Certifying the spin gap of a six-site cluster with 13 bonds in the Hubbard model

The six sites have one orbital each, and the 13 bonds are 1–2–3–4–5–6, 1–3, 1–4, 1–5, 1–6, 2–4, 2–5, 2–6 and 3–5. The Hamiltonian is H = −Σ tᵢⱼhᵢⱼ + U Σ nᵢ↑nᵢ↓, where hᵢⱼ = Σσ (c†ᵢσ cⱼσ + h.c.) hops along a bond. The hopping tᵢⱼ is −0.5 on 1–6, 2–6 and 5–6, and −1 on the other bonds, with U = 4.

For six electrons in this finite lattice model, E(S) is the lowest energy with total spin S. Which spin lies lowest, and by how much?

Bounds are rounded outwards (lower ones down, upper ones up, after a tiny safety margin that can shift even round values). Gaps and percentages come from the rounded numbers.

The one-electron levels are −1.256, −1 (three times), 0.145 and 4.111, so six free electrons leave an open shell, with four in the three orbitals at −1. The odd ring on sites 1, 2 and 4 puts the graph outside Lieb's theorem.

S | multiplets | free electrons | E(S) ≤ (numerical eigenvector)
0 | 175 | −6.51 | −3.032
1 | 189 | −6.51 | −2.931
2 | 35 | −5.37 | −2.617
3 | 1 | 0.00 | 0.001

The trial states suggest Δ = E(1) − E(0) ≈ 0.101, but a positive lower bound on Δ needs a lower bound on E(1) above −3.032. We minimize ⟨H⟩ over moments for which ⟨A†B⟩ is a positive semidefinite matrix, and verify the dual solution in interval arithmetic. The sector enters as ⟨A†Z⟩ = 0 for Z = Σnᵢ − 6 and the total Sᶻ − S and S⁺, which annihilate a multiplet's top state. Moments are averaged over the 12 permutations of the sites that preserve H. Rung 0 draws A and B from 1, cᵢσ, nᵢ, nᵢ↑nᵢ↓, cᵢ↑cᵢ↓ and the spins Sᵢ, and each later rung adds a family, all together with adjoints, spin-rotated images and i ↔ j.

rung | added | moments | seconds | E(0) ≥ | E(1) ≥ | Δ ≥ | Δ ≤
0 | – | 39 and 68 | 0.07 | −6.177 | −6.177 | −3.145 | 3.246
1 | nᵢ↓cᵢ↑ on the 6 sites | 52 and 94 | 0.09 | −4.345 | −3.957 | −0.925 | 1.414
2 | Sᶻᵢcⱼ↑ + S⁻ᵢcⱼ↓ on the 13 bonds | 110 and 226 | 0.2 | −3.213 | −3.118 | −0.086 | 0.282
3 | Sᶻᵢcₖ↑ + S⁻ᵢcₖ↓ on the 2 pairs i, k two bonds apart | 127 and 270 | 0.3 | −3.191 | −3.080 | −0.048 | 0.260
4 | nᵢcⱼ↑ on the 13 bonds | 197 and 425 | 0.8 | −3.147 | −3.053 | −0.021 | 0.216
5 | c†ⱼ↓cᵢ↑cᵢ↓ on the 13 bonds | 285 and 608 | 1.5 | −3.124 | −3.028 | 0.004 | 0.193
6 | c†ᵢσ cⱼσ′ and cᵢσ cⱼσ′ on the 13 bonds | 298 and 648 | 1.8 | −3.107 | −2.990 | 0.042 | 0.176

Rung 5 is the first to prove Δ > 0, and the last bracket is 133% as wide as the expected gap. For the other spins, rung 1 without the condition on S⁺ gives E(S) ≥ −2.778 for all S ≥ 2. So the ground state is a singlet, and these bounds put every other spin at least 0.042 higher. Here the sectors are small enough for verified Cholesky factorizations of H − E. With the numerical eigenvectors they give −3.0325 ≤ E(0) ≤ −3.0324 and −2.9317 ≤ E(1) ≤ −2.9316, so 0.1007 ≤ Δ ≤ 0.1009. The differences of each rung's two lower bounds, 0.388, 0.095, 0.111, 0.094, 0.096 and 0.117 from rung 1 on, are only estimates. At rung 6, a rotation-invariant mixture with only ⟨S²⟩ ≥ 2 has 298 moments and gives E(1) ≥ −3.023, a loss of 0.033. Keeping Sᶻ = 1 but dropping the condition on S⁺ gives −2.992, a loss of 0.002.

Some uncertified moments at rung 6, beside the symmetry-averaged trial states', are:

moment | S = 0, optimum | S = 0, trial | S = 1, optimum | S = 1, trial
⟨Sᶻ₁⟩ | 0.000 | 0.000 | 0.159 | 0.197
⟨Sᶻ₃⟩ | 0.000 | 0.000 | 0.092 | −0.002
⟨Sᶻ₆⟩ | 0.000 | 0.000 | 0.340 | 0.414
⟨h₁₂⟩ | −0.357 | −0.498 | −0.290 | −0.068
⟨h₁₃⟩ | −0.425 | −0.269 | −0.498 | −0.672
⟨h₁₆⟩ | −0.407 | −0.338 | −0.329 | −0.253
⟨h₃₄⟩ | −0.601 | −1.084 | −0.344 | 0.078
electrons per orbital at −1.256 | 1.468 | 1.077 | 1.552 | 1.819
electrons per orbital at −1.000 | 1.220 | 1.349 | 1.151 | 1.000
electrons per orbital at 0.145 | 0.734 | 0.729 | 0.853 | 1.036
electrons per orbital at 4.111 | 0.138 | 0.146 | 0.142 | 0.146

For other values of U the first rungs give these lower bounds on Δ.

U | E(0) ≤ | E(1) ≤ | difference | rung 1 | rung 2 | rung 3 | rung 4 | rung 5 | rung 6
−8 | −26.821 | −20.738 | 6.083 | 5.707 | 5.830 | 5.902 | 5.948 | 6.054 | 6.069
−2 | −11.096 | −9.692 | 1.404 | 1.271 | 1.346 | 1.360 | 1.384 | 1.400 | 1.401
1 | −5.186 | −5.247 | −0.061 | −0.163 | −0.083 | −0.077 | −0.068 | −0.063 | −0.062
2 | −4.162 | −4.230 | −0.068 | −0.532 | −0.164 | −0.148 | −0.118 | −0.089 | −0.076
8 | −1.943 | −1.849 | 0.094 | −1.081 | 0.030 | 0.048 | 0.053 | 0.059 | 0.077
16 | −1.077 | −1.015 | 0.062 | −0.861 | 0.045 | 0.049 | 0.050 | 0.052 | 0.058